Weighted clusters for the spin-1/2 Heisenberg model on the pendant-spin hyperhoneycomb lattice, J = (1, 1, 1)

Spins 1/2 sit on the infinite hyperhoneycomb lattice with one extra site hanging from every site. Its 3D cell has eight sites (A1 to A4, B1 to B4), and A2(0,1,0) is A2 shifted by (0,1,0) cells. Each cell's ten bonds form three symmetry classes:
class 1, J₁ = 1: A1–A3, A2–A4 (making dimers)
class 2, J₂ = 1: A1–A2, A1–A2(0,1,0), A3–A4(0,0,1), A3–A4(−1,0,1) (making chains)
class 3, J₃ = 1: A1–B1, A2–B3, A3–B4, A4–B2 (to the pendant sites, making dimers)
H = Σ J Sᵢ·Sⱼ counts each bond once, with ħ = 1. Bound the ground-state energy per site, e.

Bounds are rounded outwards (lower ones down, upper ones up). Unless stated otherwise, gaps and percentages come from the printed numbers.

Let c₁, c₂, c₃ be the means of ⟨S·S⟩ over each class. Then e = 0.25 c₁ + 0.5 c₂ + 0.5 c₃. Adding angular momenta shows c₁ + c₃ ≥ −1 on a two-arm star (A1, A3, B1) and 2c₂ + c₃ ≥ −5/4 on a three-arm star (A1, A2, B1, A2(0,1,0)). Multiplying by 0.25 and 0.25 and summing gives e ≥ −0.5625.

Any state bounds e from above. These repeat a unit along the given cell vectors, perhaps with commuting or disjoint gates on top, so that interval arithmetic can evaluate them on the infinite lattice.
optimized unit | repeated by | e ≤
eight unentangled spins | (1,0,0) (0,1,0) (0,0,1) | −0.3125 + 10⁻⁶
eight spins with 10 commuting gates exp(−iθSᶻSᶻ), one a bond, in local axes | (1,0,0) (0,1,0) (0,0,1) | −0.4329
one 16-site cluster | (1,1,−2) (1,0,0) (0,1,0) | −0.4293
one 16-site cluster joined by three 4-site gates | (1,0,0) (0,2,0) (0,1,−1) | −0.4486

For Anderson's cluster bound, spread one cell's total couplings, 2 for c₁, 4 for c₂ and 4 for c₃, over the matching terms in a cluster, to make an operator W. Averaged over its symmetry copies, ⟨W⟩ = 8e in the ground state, so e ≥ λ/8 for its lowest eigenvalue λ. The weights can be tuned, and other terms added with weights that cancel over equivalent places, since neither changes that average. These are six of 48 clusters tried with tuned weights, each the best trade-off of bound and simplicity in its size range, except III, picked as a weaker contrast:
I, A1 with its four neighbours and one further site: A1, A3, B1, B4, A2, A2(0,1,0)
II, A1 with its four neighbours and three further sites: A1, A3, B1, B4, A2, A2(0,1,0), B3, B3(0,1,0)
III, a class-1 bond with its six neighbours: A1, A3, B1, B4, A2, A2(0,1,0), A4(0,0,1), A4(−1,0,1)
IV, A1 with its four neighbours and six further sites: A1, A3, B1, A2, A2(0,1,0), B3, B3(0,1,0), A4, A4(0,1,0), A1(0,1,0), A1(0,−1,0)
V, a class-2 bond with its six neighbours and five further sites: A1, A2, B1, B3, A3, A4, A1(0,−1,0), A2(0,1,0), B2, B4, B1(0,−1,0), B3(0,1,0), A3(0,−1,0)
VI, a class-1 bond with its six neighbours and eight further sites: A1, A3, B1, B4, A2, A2(0,1,0), A4(0,0,1), A4(−1,0,1), B3, B2(0,0,1), B3(0,1,0), B2(−1,0,1), A1(0,1,0), A1(0,−1,0), A3(1,0,0), A3(−1,0,0)

The table has certified lower bounds on e, with the number of free weights in brackets. The gap is from a row's best bound to the best trial state's energy, relative to that energy's magnitude, 0.4486.
cluster | sites | bonds by class | equal weights | tuned weights | added pair terms | added four-site terms | gap | seconds
I | 6 | 1+2+2 | −0.5243 | −0.4906 (1) | −0.4906 (2) | none free | 9.4% | <0.1
II | 8 | 1+2+4 | −0.5260 | −0.4881 (2) | −0.4881 (4) | none free | 8.8% | 0.2
III | 8 | 1+4+2 | −0.4906 | none free | none free | none free | 9.4% | 0.1
IV | 11 | 3+4+3 | −0.4894 | −0.4794 (3) | −0.4756 (12) | −0.4755 (108) | 6.0% | 5
V | 13 | 3+3+6 | −0.5149 | −0.4762 (9) | −0.4682 (50) | not run | 4.4% | 14
VI | 16 | 1+8+6 | −0.5266 | −0.4741 (2) | −0.4669 (6) | not run | 4.1% | 21
On VI, tuned weights close 67% of the gap from −0.5266 and added pair terms 9.2%.

Number the sites of V from 1 to 13. Each row's terms share its weight evenly.
for | terms | equal weight | mean in a ground state of that W | tuned weight
c₁ | 1–5 | 2/3 | −0.169 | 0.78
c₁ | 2–6 | 2/3 | −0.177 | 1.05
c₁ | 7–13 | 2/3 | −0.412 | 0.17
c₂ | 1–2 | 4/3 | −0.313 | 1.95
c₂ | 1–8 | 4/3 | −0.412 | 0.82
c₂ | 2–7 | 4/3 | −0.378 | 1.23
c₃ | 1–3 | 2/3 | −0.413 | 1.44
c₃ | 2–4 | 2/3 | −0.434 | 1.86
c₃ | 5–10 | 2/3 | −0.706 | 0.1
c₃ | 6–9 | 2/3 | −0.702 | 0.17
c₃ | 7–11 | 2/3 | −0.412 | 0.32
c₃ | 8–12 | 2/3 | −0.546 | 0.11
Equal weights let c₃ be −0.706 on 5–10 but −0.412 on the equivalent 7–11. Tuning gives these two terms the weights 0.10 and 0.32, and both means become −0.528 in a mixture of the tuned W's lowest states. For total Sᶻ = 1/2, 3/2, 5/2, 7/2, 9/2, W's lowest levels are −3.8091, −3.7617, −3.6773, −3.4404, −3.0665, and no other sector goes below the least of them. With these rounded weights, interval Cholesky factorization proves W ≥ −3.8091, so e ≥ −0.4762.

That optimum still tells apart operators that the lattice makes equivalent. Added terms equalize the sets (a), (b) and (c) in turn, each the best of up to four tried, using eleven of the 41 further free weights.
set | added terms | mean just before its turn | weight
(a) | S·S on 1–6 | 0.169 | 0.11
(a) | S·S on 2–5 | 0.159 | 0.06
(a) | S·S on 2–13 | 0.134 | −0.25
(a) | S·S on 5–8 | 0.215 | 0.08
(a) | S·S on 6–7 | 0.193 | 0
(b) | S·S on 1–10 | 0.184 | −0.5
(b) | S·S on 2–9 | 0.180 | −0.95
(b) | S·S on 3–5 | 0.211 | 0.51
(b) | S·S on 4–6 | 0.210 | 0.82
(b) | S·S on 11–13 | 0.225 | 0.12
(c) | S·S on 1–9 | −0.165 | 0.1
(c) | S·S on 2–10 | −0.160 | 0.19
(c) | S·S on 7–9 | −0.215 | −0.17
(c) | S·S on 8–10 | −0.227 | −0.12
The twelve earlier weights are now 0.83, 1.08, 0.09, 1.99, 0.83, 1.18, 1.56, 2.11, 0.04, 0.06, 0.19, 0.04. With this rounding, W ≥ −3.7631, so e ≥ −0.4704, a gain of 0.0058. With unrounded weights, the three steps bring 36%, 46% and 18% of the gain. The table's −0.4682 comes from a separate certificate, with all 50 free weights tuned to seven decimals.

The best lower bound is the table's entry for VI with added pair terms, whose certificate isn't printed. So −0.4669 ≤ e ≤ −0.4486, which is 0.1361 to 0.1544 below the unentangled state's −0.3125. Quantum Monte Carlo on 1152 sites at temperature 1/40 gives an uncertified −0.4540 ± 0.0001, 70% of the way from the lower bound to the upper.
uncertified mean | optimum of cluster VI | best trial state | difference × coefficient in e
c₁ | −0.2587 | −0.2328 | 0.0065
c₂ | −0.2552 | −0.2290 | 0.0131
c₃ | −0.5491 | −0.5519 | −0.0014
The last column adds up to 0.0182, which differs from cluster VI's gap of 0.0183 owing to rounding.

Retuning cluster V, without added terms, at other values of J₃ gives these bounds, beside its uncertified means:
J₃ | e ≥ | c₁ | c₂ | c₃
0.25 | −0.3290 | −0.38 | −0.40 | −0.25
0.5 | −0.3663 | −0.36 | −0.38 | −0.35
0.75 | −0.4156 | −0.32 | −0.34 | −0.44
1.25 | −0.5469 | −0.23 | −0.23 | −0.60
1.5 | −0.6250 | −0.19 | −0.19 | −0.65
2 | −0.7939 | −0.13 | −0.13 | −0.70
Used as a trial state at another J₃, the original ground state has energy e + (0.5 c₃)(J₃ − 1), which can't be below that row's bound. Since e ≤ −0.4486, J₃ = 2 gives c₃ ≥ (−0.7939 + 0.4486)/0.5 ≥ −0.691 and J₃ = 0.5 gives c₃ ≤ (−0.3663 + 0.4486)/(−0.25) ≤ −0.329.